A spin-1 Coulomb problem with spin–orbit coupling along one axis, in a Zeeman field

In effective atomic units, H = ½p² + 0.2S_yp_z − ½S_z − 1/r, with spin-1 matrices S. Enclose E, the lowest level with L_z = m = 1 and even parity under z → −z combined with 2S_z² − 1, in the 3D continuum.

Bounds are rounded outwards (lower ones down, upper ones up), and each ε up to which W ≥ 0 is proved is rounded down. Gaps and percentages come from the printed numbers.

Without the attraction, H₀ has the lowest band ½p² − √((0.2p_z)² + 0.5²). At its minimum the spin lies along the field, and the energy is E₀ = −0.5.

Absorbing the coupling into a matrix gauge field costs at most 0.04/2, so the diamagnetic inequality at m = 1 gives E ≥ −0.125 − 0.02 − 0.5 = −0.645. Giving 0.46p² to the attraction puts its lowest level in this sector, n = 2, at −0.125/0.92. Then the band of H₀ − 0.46p² starts at −0.5. Together, E ≥ −0.6359. From above, the trial function r e^(−λr) with nℓ, spin = 2p, +1 has ⟨H⟩ = 0.5λ² − 0.5λ − 0.5, and λ = 0.5 gives E ≤ −0.625.

To prove E ≥ ε, show that H − ε has no negative eigenvalue. For a share t of the kinetic energy, write H − ε = [t(p² + λ²)/2 − 1/r] + W. The bracket is diagonal in the Sturmians, which are Coulomb functions with the common exponent λ and ⟨1/r⟩ = 1. Its entries are tλn − 1, with n = radial nodes + ℓ + 1, so only the first few are negative. If W ≥ 0, then W ≥ WP(PWP)⁻¹PW for any projector P (Aronszajn), and with P on a few Sturmians that leaves a finite matrix.

Now P takes all Sturmians with n ≤ N. The upper bound is Rayleigh–Ritz's in the same shells, with its own λ, and both are checked in interval arithmetic.
N | functions | λ | t | lower | upper | gap/binding | seconds, given λ
2 | 2 | 0.55 | 0.87 | −0.6318 | −0.6250 | 0.054 | 0.009
3 | 5 | 0.6 | 0.7 | −0.62678 | −0.62652 | 0.0021 | 0.009
4 | 10 | 0.6 | 0.7 | −0.626643 | −0.6266205 | 1.8e-4 | 0.009
6 | 24 | 0.6 | 0.7 | −0.62662835 | −0.626628170 | 1.4e-6 | 0.01
8 | 44 | 0.6 | 0.7 | −0.6266282239 | −0.6266282205 | 2.7e-8 | 0.01
The binding energy obeys 0.1266282205 ≤ E₀ − E ≤ 0.1266282239, and relative gaps use its lower end. The earlier lower bounds fall short of the best upper one by 15% (diamagnetic inequality) and 7.3% (shared kinetic energy).

At N = 4 and λ = 0.6, a small t leaves more Sturmians with tλn < 1, and a large t makes W ≥ 0 fail sooner:
t | 1/(tλ) | W ≥ 0 is proved up to ε = | lower
0.07 | 23.8 | −0.5126 | none found
0.2 | 8.33 | −0.5360 | none found
0.4 | 4.17 | −0.5720 | −0.62677
0.7 | 2.38 | −0.6260 | −0.626643
0.84 | 1.98 | −0.6512 | −0.6513

The best Ritz function's moments (uncertified), with the first trial's in brackets, are ⟨1/r⟩ ≈ 0.253 (0.250), ⟨r⟩ ≈ 4.94 (5.00), ⟨S_yp_z⟩ ≈ −0.0167 (0) and ⟨S_z⟩ ≈ 0.997 (1.00). The weights of ℓ = 1, 2 and 3 are 0.9971, 0.0027 and 1.8e-4.

Other levels, bounded the same way:
sector | level | lower | upper | level − E ≥ | ≤
m = 0, even parity | 1 | −1.00529 | −1.00527 | −0.37867 | −0.37864
m = 0, odd parity | 1 | −0.64078 | −0.64077 | −0.01416 | −0.01414
m = 1, odd parity | 1 | −0.55762 | −0.55761 | 0.06900 | 0.06902

Varying the Zeeman field:
Zeeman field | E₀ | binding at least | at most
0 | −0.02 | 0.12499 | 0.12501
0.25 | −0.25 | 0.12781 | 0.12782
0.5 | −0.5 | 0.12662 | 0.12663
1 | −1 | 0.12589 | 0.12590
2 | −2 | 0.12546 | 0.12547
So the binding energy isn't monotonic in it.